Is there a gap in a qubit chain with the move 101 ↔ 110?

Each site of an infinite chain has the states |0⟩, |1⟩, and H = Σhᵢ, where hᵢ acts on 3 consecutive sites as P₁ + P₂, with orthogonal projectors on
P₁: 3|101⟩ + 2|110⟩
P₂: the span of |010⟩, |011⟩
Bound Δ, the infimum of the positive spectrum over all finite defects and domain walls between zero-energy states.

All bounds are rounded outwards (lower ones down, upper ones up). The percentage width comes from the printed bounds, as does the percentage after “at least”, which is rounded down.

The moves conserve the count N(1). Up to period 3, the repeating patterns on which no term acts are 0 and 1.

Upper bounds. H maps a finite defect in such patterns only to other shapes and positions of it, and any positive level among these is at least Δ (z is the Bloch phase per step, tried at ±1). A search of hundreds of defects for low levels gave these examples:
- …000 11 000… and …000 101 000… form a closed class, which stays in place. On it 13H = [[17,6], [6,35]]. Here the lowest level is (26 − 3√13)/13 ≤ 1.168.
- …111 0 111… only hops, in steps of 1. On it 13H = 26 + 6z + 6z⁻¹. At z = −1 this is 14/13.
- …000 111… cannot move. On it H = 1.
- …111 000… reaches more than 1000 shapes. Keeping 3, 10, 40, 200, 1000 of them, always adding the narrowest neighbour (widths up to 3, 5, 7, 10, 12), and minimizing ⟨H²⟩/⟨H⟩, which ignores zero modes, gives Δ ≤ 0.1903, 0.183001, 0.182947, 0.182947, 0.182947.

On 4 sites, h₁+h₂ splits the strings on which it acts into connected classes:
0010 (and 3 more with this spectrum): 1
0101 0110: [[22,6], [6,17]]/13, eigenvalues 1, 2
1010 1100: [[22,6], [6,4]]/13, characteristic polynomial 13x² − 26x + 4, eigenvalues (13 − 3√13)/13, (13 + 3√13)/13
1011 1101 1110: [[22,6,0], [6,13,6], [0,6,4]]/13, characteristic polynomial (x − 1)(169x² − 338x + 16), eigenvalues (13 − 3√17)/13, 1, (13 + 3√17)/13

On 5 sites, h₁+h₂+h₃ has these classes:
00010 (and 8 more with this spectrum): 1
00101 00110: [[22,6], [6,17]]/13, eigenvalues 1, 2
01010 01100: [[35,6], [6,17]]/13, characteristic polynomial 13x² − 52x + 43, eigenvalues (26 − 3√13)/13, (26 + 3√13)/13
01011 01101 01110: [[35,6,0], [6,26,6], [0,6,17]]/13, characteristic polynomial (x − 2)(169x² − 676x + 523), eigenvalues (26 − 3√17)/13, 2, (26 + 3√17)/13
10100 11000: [[22,6], [6,4]]/13, characteristic polynomial 13x² − 26x + 4, eigenvalues (13 − 3√13)/13, (13 + 3√13)/13
10101 10110 11001 11010 11100: [[31,6,6,0,0], [6,26,0,6,0], [6,0,4,0,0], [0,6,0,26,6], [0,0,0,6,4]]/13, eigenvalues 0.180, 0.206, 1.49, 2.28, …
10111 11011 11101 11110: [[22,6,0,0], [6,26,6,0], [0,6,13,6], [0,0,6,4]]/13, characteristic polynomial (x − 1)(169x³ − 676x² + 656x − 32), eigenvalues 0.0515, 1, 1.51, 2.44

A short certificate, checked exactly, is M = 0.69{h₁,h₂} + 0.3{h₂,h₃} + 0.01{h₃,h₄} + 0.9{h₁,h₃} + 0.1{h₂,h₄} + {h₁,h₄} + ΣᵢΣ_P aᵢ(P) Pᵢ ≥ 0, where h = ΣP:
projector | a₁, a₂, a₃, a₄ | 1 − Σa
P₁ | 0.48, 0.3, 0.06, 0.03 | 0.13
P₂ | 0.01, 0.7, 0.13, 0.03 | 0.13
The anticommutators have total weight 1 at each distance up to 3, as in H², and farther terms commute and have products ≥ 0. So the translates of M add up to at most H² − 0.13H, and Δ ≥ 0.13.

Lower bounds. Let εₘ be the least nonzero level of m consecutive terms with open ends. Terms more than 2 apart commute, so their products are ≥ 0, and ‖h‖ ≤ 1. Squaring the block and adding its translates, as Knabe did, then gives Δ ≥ (mεₘ − 2²)/(m − 2), which no length below makes positive. More flexibly, a semidefinite program makes Σᵢⱼhᵢhⱼ/(m − |i − j|) − γΣhᵢ/m + Y⊗1 − 1⊗Y ≥ 0 on the block, where Y acts on the excited states of m − 1 terms, within each class of strings that they connect. Over all translates Y cancels and only distant products are missing, so H² ≥ γH and Δ ≥ γ.
m | largest matrix | εₘ ≥ | in the class of | unknowns in Y | γ | seconds
3 | 5 | 0.0514 | 10111 | 16 | 0.1750 | 0.08
4 | 9 | 0.0516 | 101111 | 49 | 0.18273 | 0.2
5 | 14 | 0.0516 | 1011111 | 140 | 0.182927 | 0.3
6 | 28 | 0.0516 | 10111111 | 420 | 0.182944 | 0.7
7 | 48 | 0.0516 | 101111111 | – | not run | 0.1
8 | 90 | 0.0516 | 1011111111 | – | not run | 0.2
9 | 165 | 0.0516 | 10111111111 | – | not run | 0.3

What mattered at m = 6. Each version of that inequality is limited by a worst block state (uncertified), whose products at distance 0, 1, … add up to about the best γ, in units of its energy. With Y = 0 it has ≈0, ≈0, <1, 3, 56, 41% of its energy on successive terms, whereas Y forces equal shares.
version | % of its energy in the leading parts of h | products by distance | γ
Y = 0 | P₁: 71, P₂: 29 | 1.000, −1.262, 0.157, ≈0, ≈0, ≈0 | none
no products beyond distance 2 | P₁: 60, P₂: 40 | 1.000, −0.961, 0.142 | 0.1808
full | P₁: 61, P₂: 39 | 1.000, −0.962, 0.143, 0.002, 0.0001, ≈0 | 0.182944

So 0.182944 ≤ Δ ≤ 0.182947, a width of 0.0016% of the upper bound. The level ε₉ ≤ 0.0517, with ≈0, ≈0, ≈0, ≈0, ≈0, <1, 4, 55, 41% of its energy on successive terms, lies at least 71% below Δ: the ends put it inside the bulk gap.